Two electrons in a one-dimensional trap, between two solvable couplings

Two electrons in ℝ have H = ½(p₁² + p₂² + r₁² + r₂²) + V in oscillator units, with V = 0.5/r at distance r. In effective atomic units that is ω = 4. E is the lowest level with odd relative parity (a triplet) and an unexcited centre of mass.

Bounds are rounded outwards (lower ones down, upper ones up), and λ's fraction of the way between the solvable couplings is rounded down. Relative errors come from the printed numbers.

Write the state as f(r) times the free r exp(−r²/4). On f, H = 2 + K + V, and means ⟨…⟩ have the weight r² exp(−r²/2). Here Krᵏ = k rᵏ − k(k + 1) rᵏ⁻². With V = λ/r and ε = E − 2, f = Σcₖrᵏ needs k(k + 1)cₖ = λcₖ₋₁ + (k − 2 − ε)cₖ₋₂, with c₀ = 1.

At λ = 0, f = 1 has ε = 0.

To end at degree 1 the series needs ε = 1, and then c₁ = (1/2)λ and c₂ = −1/6 + (1/12)λ². The largest zero of c₂, λ² = 2, λ ≈ 1.41421, gives the nodeless ground state f ≈ 1 + 0.7071r.

ε(λ) is concave, being a minimum of linear functions, and λ = 0.5 lies at least 0.35355 of the way from 0 to 1.41421, so ε ≥ 0.35355 ≥ 0.353. The two exact states, used as trial states, give the tangents 0.5 × 0.79788 ≤ 0.399 and 1 − 0.91421 × 0.63278 ≤ 0.422, whose slopes are their means of 1/r. The chord can be rescaled. Give the first problem 0.68 of the relative kinetic energy and 0.524 of the trap, and the second the rest. They use 1.41421(0.32³ × 0.476)^¼ ≈ 0.4998 of λ, so ε ≥ (3/2)√(0.68 × 0.524) + (5/2)√(0.32 × 0.476) − 3/2 ≥ 0.3710.

At λ = 0.5 itself, take ε = 0.125, the best from a scan, and stop at degree 1, working with exact coefficients and rounding only for display:
f ≈ 1 + 0.25r
(K + V − 0.125)f ≈ 0.2188r.
Both are positive, so Barta gives ε ≥ 0.125.

⟨Krᵏ⟩ = 0 and ⟨r⟩ = μ = 2√(2/π) ≈ 1.595769 give ⟨r²⟩ = 3. So Barta's unrounded f has ⟨f²⟩ ≈ 1.9854, mean 0.125 + 0.258457 and variance 0.005506. The second level is 2 at λ = 0, and it rises with λ, so Temple subtracts 0.005506/(2 − 0.383457).

Against the estimate ε ≈ 0.38080476 from 14 powers:
method | ε | relative error
chord | ≥ 0.353 | 7.3%
rescaled chord | ≥ 0.3710 | 2.6%
series of degree 1 | ≥ 0.125 | 67%
Temple | ≥ 0.38005 | 0.20%
better tangent | ≤ 0.399 | 4.8%
mean of Barta's f | ≤ 0.3835 | 0.71%
Hence 2.38005 ≤ E ≤ 2.3835.